The saturation field of the symmetric periodic Anderson model on the honeycomb lattice

Spin-½ electrons move on an infinite two-dimensional lattice with sites A and B in each cell. Each site i also has a second orbital, labelled i′. Each cell's bonds, with the far end's cell offset in brackets, are A–B, B–A(1,0), B–A(0,1). Each site has three bonds.

  H = −Σ_bonds t T_ij + Σ_sites [(U₂/2) q_i′² − v T_ii′],

with T_ij = Σ_σ (c†_iσ c_jσ + h.c.) and q_i = n_i − 1. Here t = 1, U₂ = 4 and v = 2. There are n = 2 electrons per site, or 4 per cell. A field adds −ω times the total Sᶻ. What is the least ω = ω_c at which the state with all spins up is a ground state?

Bounds are rounded outwards (lower ones down, upper ones up), and Lanczos's values of Δ up. Percentages come from the printed bounds.

A lower bound on ω_c. The polarized state cannot hop, and is an eigenstate of H with energy 0 per site. If one flipped spin changes H by Δ, a dilute gas of them wins for ω < −Δ. Apply 3 S⁻_A − S⁻_A′ − 3 S⁻_B + S⁻_B′, summed over the cells R with phase exp(ik·R) at k = (0, 0). Lanczos's recursion from this state has the diagonal elements 0, 64/59, ≈0.64862, ≈1.5266, ≈−0.26552 and squared couplings 23.6, ≈15.156, ≈18.398, ≈20.443. Numbers marked ≈ are rounded from exact fractions, which the later steps use. Two vectors give Δ = 32/59 − √(1024/3481 + 23.6) ≤ −4.3457, and further ones −5.5790, −6.1672 and −6.6559.
A larger basis has every configuration, up to translation, that H reaches in a few steps from a flip within one site. With 134 of them, the lowest Δ is about −6.651 at k = (0, 0), −6.355 at (0, π/2), −5.665 at (0, π), −6.260 at (π/3, −π/3), −5.320 at (2π/3, −2π/3), −6.137 at (2π/3, 2π/3) and −5.812 at (π, π/2). At k = (0, 0) the proved bounds are:
steps | configurations | ω_c is at least
1 | 26 | 5.1978
2 | 68 | 6.0697
3 | 134 | 6.6512
4 | 224 | 6.8938
6 | 476 | 7.1416
8 | 824 | 7.2450
The flip can also fall apart. A hole at k = (0, 0) changes H by at most −3.7015, and a distant down electron at k = (0, 0) by at most −3.7015, so ω_c ≥ 7.403, which is better.

An upper bound. Spread the terms of one cell of H − ωSᶻ over equivalent places in a cluster operator h. The whole is then a positive sum of symmetric copies of h, so if all spins up is lowest in each, it is an exact ground state. The table has the least ω for which this was proved, with each type of term's total shared equally and with the shares optimized. All sites are equivalent. Sites are named by position, so B10 is site B of cell (1,0).
row | sites | bonds | equal weights | optimized | excess over 7.403 | seconds
(a) | A00 B00 | 1 | 7.442 | 7.442 | 0.53% | <0.1
(b) | A00 B00 A01 | 2 | 7.754 | 7.429 | 0.35% | 0.5
(c) | A00 B00 A01 A10 | 3 | 8.255 | 7.423 | 0.27% | 16

Row (a), with sites numbered from 1 as listed, has bonds 12. At ω = 7.45, take
  h = −4(T_11′ + T_22′)/2 − 3 T_12 + 4(q_1′² + q_2′²)/2 − 14.9(Sᶻ_1 + Sᶻ_2)/2 − 14.9(Sᶻ_1′ + Sᶻ_2′)/2.
All spins up has −14.9. With Sᶻ lower by ½, 1, 3/2, … the lowest levels exceed that by about 0.02, 0.009, 3.90, 6.45, 11.35, 14.91, 22.37, 29.80. So ω_c ≤ 7.45. The table's 7.442 has a separate certificate, not shown, with less rounded coefficients.

Row (c) is best, and equal weights reach only 7.442. Result: 7.403 ≤ ω_c ≤ 7.423. So no larger complex can lie more than 0.02 per flip below the best of the trial states. The upper bound comes from row (c), by a separate certificate that is not shown.